A Delsarte–Yudin test of the axes through the tensor product of simplices with 6 and 7 vertices as a ground state of −ln r on ℝP²⁹

N = 42 undirected axes in ℝ³⁰ act as classical particles. Two at an angle θ have the distance r = sin θ. The energy E sums −ln r over all 861 pairs, and E₀ is its minimum. The candidate is the axes through the tensor products of unit vectors to the vertices of regular simplices of 6 and 7 points.

Bounds are rounded outwards (lower ones down, upper ones up). Unlike other decimals, differences from a bound (also as percentages) use its printed value.

Inner products multiply. Changing a factor contributes −1/5 and −1/6 respectively, in 5 and 6 ways. For axes these inner products are squared.

With t = cos²θ, a pair has f(t) = −½ ln(1 − t). The zonal polynomials of ℝP²⁹ are P₁ = (30t − 1)/29, P₂ = (1088t² − 192t + 3)/899, P₃ = (15504t³ − 6120t² + 510t − 5)/9889, P₄ = (21888t⁴ − 14592t³ + 2736t² − 144t + 1)/9889, P₅ = (1230592t⁵ − 1203840t⁴ + 383040t³ − 45600t² + 1710t − 9)/365893, … Decimals are calculated from unrounded values, and then rounded.
t | partners n | f | P₁ | P₂ | P₃ | P₄ | P₅
1/900 | 30 | 0.000555864 | −1/30 | 157/50625 | −0.00044907 | 8.5282×10⁻⁵ | −1.9557×10⁻⁵
1/36 | 6 | 0.0140854 | −1/174 | −121/72819 | 4643/9612108 | −0.00012020 | 2.9594×10⁻⁵
1/25 | 5 | 0.020411 | 1/145 | −1837/561875 | 0.00066743 | −0.00012744 | 2.1861×10⁻⁵
So E/N = ½ Σ n f = 0.101622. The candidate's structure factors S_k = 1 + Σ n P_k are S₁ = 0, S₂ = 359618/337125, S₃ = 0.99276, S₄ = 1.0012, S₅ = 0.99970, so it's a 1-design. Any configuration's S_k are sums of squares, and for h = Σ c_k P_k,
2E/N = 42c₀ − h(1) + Σ n (f − h) + Σ_(k≥1) c_k S_k.
A bound needs h ≤ f and c₁, c₂, … ≥ 0.

Interpolating f at its own 1/900, 1/900, 1/36, 1/36, 1/25, 1/25 gives Newton coefficients 0.000555864, 0.500556, 0.255107, 0.174141, 0.135333, 0.112383, and h = 0.017538 + 0.533265 P₁ + 0.279714 P₂ + 0.183627 P₃ + 0.10585 P₄ + 0.033415 P₅. It proves E₀/N ≥ −0.2085, and misses the candidate by (c₂S₂ + c₃S₃ + c₄S₄ + c₅S₅)/2 ≈ 0.310.

With S₁ = 0 the 41 partners have the mean t = 2/205, so Jensen's inequality suggests a tangent nearby. At t = 1/100, f = 0.00502517 and f′ = 0.505051, so the tangent is h = 0.0168097 + 0.488215 P₁. The slack f − h = (t − 1/100)² f⁽²⁾(ξ)/2 is nonnegative, like every derivative of f. Hence E₀/N ≥ (42c₀ − h(1))/2 ≈ (42 × 0.0168097 − 0.505025)/2, and
0.10049 ≤ E₀/N ≤ 0.10163.

These bounds differ by 0.00114, which is 0.44% of the 0.258 saved over random positions. Of the slack, 26.6% comes from t = 1/900, 21.6% from t = 1/36 and 51.8% from t = 1/25. The candidate is not a ground state: numerical descent reaches a verified E/N ≤ 0.10058, which is below the candidate's E/N by 0.00104, or 91% of the gap. So 0.10049 ≤ E₀/N ≤ 0.10058.